Squares of differential operators for a quartic dispersion

(a) On the line, with p = −i d/dx, let H = p⁴ + (1/2)px²p + p² + 4x⁴. Enclose E₀, the infimum of ⟨H⟩.
(b) As in (a), with H = p⁴ + 3px²p + p² + 4x⁴.
(c) As in (a), with H = p⁴ + 6px²p + p² + 4x⁴.

Bounds are rounded outwards (lower ones down, upper ones up). Gaps and percentages come from the rounded numbers as printed.

(a) H is real, so take ψ real. Products are reduced by parts: ∫fψψ′ = −½∫f′ψ², ∫fψ′ψ″ = −½∫f′ψ′² and ∫fψψ″ = ∫(½f″ψ² − fψ′²).

The squares
  ‖ψ″ − (1/4)x²ψ + (3/5)ψ‖² = ⟨p⁴ + (1/2)px²p − (6/5)p² + (1/16)x⁴ − (3/10)x² − 7/50⟩
  (63/16)‖x²ψ − (44/105)ψ‖² = ⟨(63/16)x⁴ − (33/10)x² + 121/175⟩
  (11/5)‖ψ′ + (14/11)xψ‖² = ⟨(11/5)p² + (196/55)x² − 14/5⟩
  (2/55)‖xψ‖² = ⟨(2/55)x²⟩
add up to ⟨H − 787/350⟩, so E₀ ≥ 787/350 > 2.248.

Mixing xψ′ into the squares does better:
  ‖ψ″ + 2x²ψ + (21/10)xψ′ + ψ‖² = ⟨p⁴ + (41/100)px²p − (41/10)p² + 4x⁴ − (43/5)x² + 29/10⟩
  (9/100)‖xψ′‖² = ⟨(9/100)px²p⟩
  (51/10)‖ψ′ + (22/17)xψ‖² = ⟨(51/10)p² + (726/85)x² − 33/5⟩
  (1/17)‖xψ‖² = ⟨(1/17)x²⟩
These add up to ⟨H − 37/10⟩, so E₀ ≥ 37/10 = 3.7.

The state e^(−3x²/4) has ⟨p⁴⟩ = 27/16, ⟨px²p⟩ = 3/4, ⟨p²⟩ = 3/4 and ⟨x⁴⟩ = 1/3, so E₀ ≤ 27/16 + 3/8 + 3/4 + 4/3 = 199/48 < 4.146.

The state (1 + x²/2)e^(−x²) has ⟨p⁴⟩ = 105/83, ⟨px²p⟩ = 273/332, ⟨p²⟩ = 55/83 and ⟨x⁴⟩ = 537/1328, so E₀ ≤ 105/83 + 273/664 + 55/83 + 537/332 = 2627/664 < 3.957.

So 3.700 ≤ E₀ ≤ 3.957, a gap of 7.0% of the height above the least value of H's Weyl symbol (3.67). Numerically (uncertified) E₀ ≈ 3.9168. On the same scale the lower bounds 2.248 and 3.700 miss it by 45% and 5.9%, and the upper bounds 4.146 and 3.957 by 6.2% and 1.1%.

(b) The squares
  ‖ψ″ − (3/2)x²ψ + (4/3)ψ‖² = ⟨p⁴ + 3px²p − (8/3)p² + (9/4)x⁴ − 4x² − 11/9⟩
  (7/4)‖x²ψ − (8/21)ψ‖² = ⟨(7/4)x⁴ − (4/3)x² + 16/63⟩
  (11/3)‖ψ′ + (13/11)xψ‖² = ⟨(11/3)p² + (169/33)x² − 13/3⟩
  (7/33)‖xψ‖² = ⟨(7/33)x²⟩
add up to ⟨H − 334/63⟩, so E₀ ≥ 334/63 > 5.301.

Mixing xψ′ into the squares does better:
  ‖ψ″ + 2x²ψ + (66/25)xψ′ + (31/25)ψ‖² = ⟨p⁴ + (1856/625)px²p − (128/25)p² + 4x⁴ − (272/25)x² + 283/125⟩
  (19/625)‖xψ′ + (4/19)ψ‖² = ⟨(19/625)px²p − 12/2375⟩
  (153/25)‖ψ′ + (4/3)xψ‖² = ⟨(153/25)p² + (272/25)x² − 204/25⟩
These add up to ⟨H − 2803/475⟩, so E₀ ≥ 2803/475 > 5.901.

The state e^(−2x²/3) has ⟨p⁴⟩ = 4/3, ⟨px²p⟩ = 3/4, ⟨p²⟩ = 2/3 and ⟨x⁴⟩ = 27/64, so E₀ ≤ 4/3 + 9/4 + 2/3 + 27/16 = 95/16 < 5.938.

So 5.901 ≤ E₀ ≤ 5.938, a gap of 0.84% of the height above the least value of H's Weyl symbol (4.43). Numerically (uncertified) E₀ ≈ 5.9273. On the same scale the lower bounds 5.301 and 5.901 miss it by 14% and 0.59%, and the upper by 0.24%.

(c) The squares
  ‖ψ″ − 2x²ψ + (3/2)ψ‖² = ⟨p⁴ + 4px²p − 3p² + 4x⁴ − 6x² − 7/4⟩
  2‖xψ′‖² = ⟨2px²p⟩
  4‖ψ′ + (19/16)xψ‖² = ⟨4p² + (361/64)x² − 19/4⟩
  (23/64)‖xψ‖² = ⟨(23/64)x²⟩
add up to ⟨H − 13/2⟩, so E₀ ≥ 13/2 = 6.5.

Mixing xψ′ into the squares does better:
  ‖ψ″ + 2x²ψ + (63/20)xψ′ + (3/2)ψ‖² = ⟨p⁴ + (2369/400)px²p − (123/20)p² + 4x⁴ − (129/10)x² + 61/40⟩
  (31/400)‖xψ′ + (10/31)ψ‖² = ⟨(31/400)px²p − 21/1240⟩
  (143/20)‖ψ′ + (192/143)xψ‖² = ⟨(143/20)p² + (9216/715)x² − 48/5⟩
  (3/286)‖xψ‖² = ⟨(3/286)x²⟩
These add up to ⟨H − 5017/620⟩, so E₀ ≥ 5017/620 > 8.091.

The state e^(−2x²/3) has ⟨p⁴⟩ = 4/3, ⟨px²p⟩ = 3/4, ⟨p²⟩ = 2/3 and ⟨x⁴⟩ = 27/64, so E₀ ≤ 4/3 + 9/2 + 2/3 + 27/16 = 131/16 < 8.188.

So 8.091 ≤ E₀ ≤ 8.188, a gap of 1.9% of the height above the least value of H's Weyl symbol (5.16). Numerically (uncertified) E₀ ≈ 8.1558. On the same scale the lower bounds 6.500 and 8.091 miss it by 32% and 1.3%, and the upper by 0.62%.